Temple's inequality by Wick ordering in two dimensions

(a) A particle in two dimensions has H = −∇² + V with V = x⁴ − x³y/5 + x²y²/4 + y⁴/10 + y² (ħ²/2m = 1). E₀ is its lowest energy. Enclose E₀ from the mean and variance of H in a Gaussian.
(b) As in (a), with V = x⁴ − x³y/5 + x²y²/4 + y⁴/10 + x² + y².
(c) As in (a), with V = x⁴ − x³y/5 + x²y²/4 + y⁴/10 + 4x² + y².

Bounds are rounded outwards (lower ones down, upper ones up), and energy variances are rounded up. Gaps and percentages come from the rounded numbers as printed.

(a) The ground state is unchanged by every reversal of coordinates that keeps V; let E₁ be the next such level. With V₀ = 16x²/9 + 16y²/9,
  V − V₀ = (x² − xy/10 + y²/10 − 8/9)² + (9/100)(xy/9 + y² − 10/3)² + (7/180)(xy − 10/7)² − 1060/567
V₀'s first such excited state is the one that grows as x² times its Gaussian, at 4/3 + 4/3 + 8/3 + 8/3 = 8, so E₁ ≥ 8 − 1060/567 > 61/10 = ρ. If E₁ ≥ ρ, then (H − E₀)(H − ρ) ≥ 0, so a state of mean energy η < ρ and variance σ² gives Temple's bounds η − σ²/(ρ − η) ≤ E₀ ≤ η.

If a Gaussian φ² gives x the variance α, the Wick powers :x²: = x² − α, :x³: = x³ − 3αx and :x⁴: = x⁴ − 6αx² + 3α² are orthogonal, with ⟨(:xⁿ:)²⟩ = n!αⁿ. Mixed powers are their products. In them, the constant term of Hφ/φ is η and the rest gives σ².

Take φ = e^(−x² − y²/2), with variances (1/4, 1/2). Then
  Hφ/φ = x⁴ − x³y/5 + x²y²/4 + y⁴/10 − 4x² + 3
    = :x⁴: − (1/5):x³y: + (1/4):x²y²: + (1/10):y⁴: − (19/8):x²: − (3/20):xy: + (29/80):y²: + 367/160
  σ² = (3/32) + (1/5)²(3/64) + (1/4)²(1/16) + (1/10)²(3/2) + (19/8)²(1/8) + (3/20)²(1/8) + (29/80)²(1/2) ≤ 0.889
with 79% of that from :x²:. So η = 367/160 and E₀ ≥ 367/160 − 0.889/(61/10 − 367/160) > 2.060.

Take φ = e^(−3x²/4 − 5y²/8), with variances (1/3, 2/5). Then
  Hφ/φ = x⁴ − x³y/5 + x²y²/4 + y⁴/10 − 9x²/4 − 9y²/16 + 11/4
    = :x⁴: − (1/5):x³y: + (1/4):x²y²: + (1/10):y⁴: − (3/20):x²: − (1/5):xy: − (287/1200):y²: + 6569/3000
  σ² = (8/27) + (1/5)²(4/45) + (1/4)²(16/225) + (1/10)²(384/625) + (3/20)²(2/9) + (1/5)²(2/15) + (287/1200)²(8/25) ≤ 0.34
with 87% of that from :x⁴:. So η = 6569/3000 and E₀ ≥ 6569/3000 − 0.34/(61/10 − 6569/3000) > 2.102.

So 2.102 ≤ E₀ ≤ 2.190, a gap of 4.1% of the zero-point energy. Numerically (uncertified) E₀ ≈ 2.1633. On the same scale the lower bounds 2.060 and 2.102 miss it by 4.8% and 2.8%, and the upper bounds 2.294 and 2.190 by 6.0% and 1.2%.

(b) With V₀ = 25x²/9 + 16y²/9,
  V − V₀ = (x² − xy/10 + y²/10 − 8/9)² + (9/100)(xy/9 + y² − 10/3)² + (7/180)(xy − 10/7)² − 1060/567
V₀'s first such excited state is the one that grows as y² times its Gaussian, at 5/3 + 4/3 + 8/3 + 8/3 = 25/3, so E₁ ≥ 25/3 − 1060/567 > 32/5 = ρ.

Take φ = e^(−x² − y²/2), with variances (1/4, 1/2). Then
  Hφ/φ = x⁴ − x³y/5 + x²y²/4 + y⁴/10 − 3x² + 3
    = :x⁴: − (1/5):x³y: + (1/4):x²y²: + (1/10):y⁴: − (11/8):x²: − (3/20):xy: + (29/80):y²: + 407/160
  σ² = (3/32) + (1/5)²(3/64) + (1/4)²(1/16) + (1/10)²(3/2) + (11/8)²(1/8) + (3/20)²(1/8) + (29/80)²(1/2) ≤ 0.42
with 56% of that from :x²:. So η = 407/160 and E₀ ≥ 407/160 − 0.42/(32/5 − 407/160) > 2.434.

Take φ = e^(−9x²/10 − 3y²/5), with variances (5/18, 5/12). Then
  Hφ/φ = x⁴ − x³y/5 + x²y²/4 + y⁴/10 − 56x²/25 − 11y²/25 + 3
    = :x⁴: − (1/5):x³y: + (1/4):x²y²: + (1/10):y⁴: − (563/1200):x²: − (1/6):xy: − (217/1800):y²: + 361/144
  σ² = (625/4374) + (1/5)²(625/11664) + (1/4)²(625/11664) + (1/10)²(625/864) + (563/1200)²(25/162) + (1/6)²(25/216) + (217/1800)²(25/72) ≤ 0.198
with 72% of that from :x⁴:. So η = 361/144 and E₀ ≥ 361/144 − 0.198/(32/5 − 361/144) > 2.456.

So 2.456 ≤ E₀ ≤ 2.507, a gap of 2.0% of the zero-point energy. Numerically (uncertified) E₀ ≈ 2.4900. On the same scale the lower bounds 2.434 and 2.456 miss it by 2.2% and 1.4%, and the upper bounds 2.544 and 2.507 by 2.2% and 0.68%.

(c) With V₀ = 49x²/9 + 16y²/9,
  V − V₀ = (x² − xy/10 + y²/10 − 13/18)² + (9/100)(xy/9 + y² − 95/27)² + (7/180)(xy − 20/21)² − 1895/1134
V₀'s first such excited state is the one that grows as y² times its Gaussian, at 7/3 + 4/3 + 8/3 + 8/3 = 9, so E₁ ≥ 9 − 1895/1134 > 73/10 = ρ.

Take φ = e^(−5x²/4 − y²/2), with variances (1/5, 1/2). Then
  Hφ/φ = x⁴ − x³y/5 + x²y²/4 + y⁴/10 − 9x²/4 + 7/2
    = :x⁴: − (1/5):x³y: + (1/4):x²y²: + (1/10):y⁴: − (37/40):x²: − (3/25):xy: + (7/20):y²: + 327/100
  σ² = (24/625) + (1/5)²(3/125) + (1/4)²(1/25) + (1/10)²(3/2) + (37/40)²(2/25) + (3/25)²(1/10) + (7/20)²(1/2) ≤ 0.188
with 36% of that from :x²:. So η = 327/100 and E₀ ≥ 327/100 − 0.188/(73/10 − 327/100) > 3.2233.

Take φ = e^(−7x²/6 − 7y²/12), with variances (3/14, 3/7). Then
  Hφ/φ = x⁴ − x³y/5 + x²y²/4 + y⁴/10 − 13x²/9 − 13y²/36 + 7/2
    = :x⁴: − (1/5):x³y: + (1/4):x²y²: + (1/10):y⁴: − (13/252):x²: − (9/70):xy: − (127/2520):y²: + 6373/1960
  σ² = (243/4802) + (1/5)²(243/9604) + (1/4)²(81/2401) + (1/10)²(1944/2401) + (13/252)²(9/98) + (9/70)²(9/98) + (127/2520)²(18/49) ≤ 0.0646
with 78% of that from :x⁴:. So η = 6373/1960 and E₀ ≥ 6373/1960 − 0.0646/(73/10 − 6373/1960) > 3.2355.

So 3.2355 ≤ E₀ ≤ 3.2516, a gap of 0.50% of the zero-point energy. Numerically (uncertified) E₀ ≈ 3.24768. On the same scale the lower bounds 3.2233 and 3.2355 miss it by 0.75% and 0.38%, and the upper bounds 3.2700 and 3.2516 by 0.69% and 0.12%.